Ground state of a quantum graph with one independent loop and five Dirichlet ends

The wires are AB, BC, BE, CD, EF, EH, FG, FI, HJ, IJ, JK, JL, CO, DO, DO, HO, IO of length 1. On each, the Hamiltonian is −d²/dx². At an end marked O, ψ = 0. At the vertices A to L, ψ is continuous and its outgoing slopes add up to zero. Bound the lowest level λ₁.

Bounds are rounded outwards (lower ones down, upper ones up), and the tabulated energies are rounded up. Gaps come from the printed bounds.

The total length is 17, and cutting AB, FG, JK or JL would isolate a part from O, so rearrangement onto an interval with one free end gives λ₁ ≥ π²/1156 ≥ 0.00853.

The torsion function w solves −w″ = 1. Its vertex values, named after the vertices, obey Σ(own − neighbour's)/ℓ = Σℓ/2, summed over a vertex's wires, of lengths ℓ:

2A − 2B = 1
−2A + 6B − 2C − 2E = 3
−2B + 6C − 2D = 3
−2C + 6D = 3
−2B + 6E − 2F − 2H = 3
−2E + 6F − 2G − 2I = 3
−2F + 2G = 1
−2E + 6H − 2J = 3
−2F + 6I − 2J = 3
−H − I + 4J − K − L = 2
−2J + 2K = 1
−2J + 2L = 1

So (A, B, C, D, E, F, G, H, I, J, K, L) = (1161, 1060, 549, 284, 1167, 1245, 1346, 893, 919, 1209, 1310, 1310)/202.

wire | ℓ | w, with x from the first end | maximum | ∫w | ∫w²
AB | 1 | 1161/202 − x²/2 | 5.748 at A | 5.581 | 31.17
BC | 1 | 530/101 − 205x/101 − x²/2 | 5.248 at B | 4.066 | 17.07
BE | 1 | 530/101 + 104x/101 − x²/2 | 5.777 at E | 5.596 | 31.34
CD | 1 | 549/202 − 82x/101 − x²/2 | 2.718 at C | 2.145 | 4.75
EF | 1 | 1167/202 + 179x/202 − x²/2 | 6.170 at x = 179/202 | 6.054 | 36.66
EH | 1 | 1167/202 − 173x/202 − x²/2 | 5.777 at E | 5.182 | 27.01
FG | 1 | 1245/202 + x − x²/2 | 6.663 at G | 6.497 | 42.23
FI | 1 | 1245/202 − 225x/202 − x²/2 | 6.163 at F | 5.440 | 29.81
HJ | 1 | 893/202 + 417x/202 − x²/2 | 5.985 at J | 5.286 | 28.15
IJ | 1 | 919/202 + 391x/202 − x²/2 | 5.985 at J | 5.351 | 28.80
JK | 1 | 1209/202 + x − x²/2 | 6.485 at K | 6.318 | 39.95
JL | 1 | 1209/202 + x − x²/2 | 6.485 at L | 6.318 | 39.95
CO | 1 | 549/202 − 224x/101 − x²/2 | 2.718 at C | 1.442 | 2.70
DO | 1 | 142/101 − 183x/202 − x²/2 | 1.406 at D | 0.786 | 0.78
DO | 1 | 142/101 − 183x/202 − x²/2 | 1.406 at D | 0.786 | 0.78
HO | 1 | 893/202 − 396x/101 − x²/2 | 4.421 at H | 2.294 | 6.89
IO | 1 | 919/202 − 409x/101 − x²/2 | 4.550 at I | 2.358 | 7.29

For a positive function, the least value of −w″/w is a lower bound (Barta), so λ₁ ≥ 1/max w ≥ 0.1500. As a trial state, w gives λ₁ ≤ ∫w/∫w² ≈ 71.50/375.3, at most 0.1906.

Grounding one more vertex (ψ = 0 there) gives a lowest level of at most λ₂. The new torsion function peaks at 5.854 for A, 37/7 for B, 103/17 for C, 6.508 for D, 77/19 for E, 4.096 for F, 5.185 for G, 4.344 for H, 4.427 for I, 4.394 for J, 5.346 for K and 5.346 for L. With E grounded it has A = 57/26, B = 22/13, C = 18/13, D = 25/26, F = 42/19, G = 103/38, H = 32/19, I = 46/19, J = 135/38, K = 77/19, L = 77/19 and peaks at K and at L, so Barta gives λ₂ ≥ 0.246.

With more digits, the energy of w is 71.5008/375.317 ≈ 0.190508, and its variance is 17/375.317 − 0.190508² ≈ 0.009002. Temple's bound is 0.190508 − 0.009002/(0.246 − 0.190508), so λ₁ ≥ 0.0282, no better than Barta's 0.1500. Each further step solves −v″ = w and replaces w by v. The table gives its energy and variance, and Temple's bound both with λ₂ ≥ 0.246 and with λ₂ ≥ 0.48, which an exact count of levels proves.

step | upper | variance | lower, with 0.246 | with 0.48 | smaller gap/upper | time so far
1 | 0.19051 | 0.009002 | 0.0282 | 0.1594 | 16% | <1 ms
2 | 0.185916 | 0.000123 | 0.18386 | 0.18549 | 0.23% | 3 ms
3 | 0.18569866 | 9.612×10⁻⁶ | 0.185539 | 0.185665 | 0.018% | 5 ms
4 | 0.1856738 | 1.243×10⁻⁶ | 0.1856531 | 0.1856695 | 0.0023% | 8 ms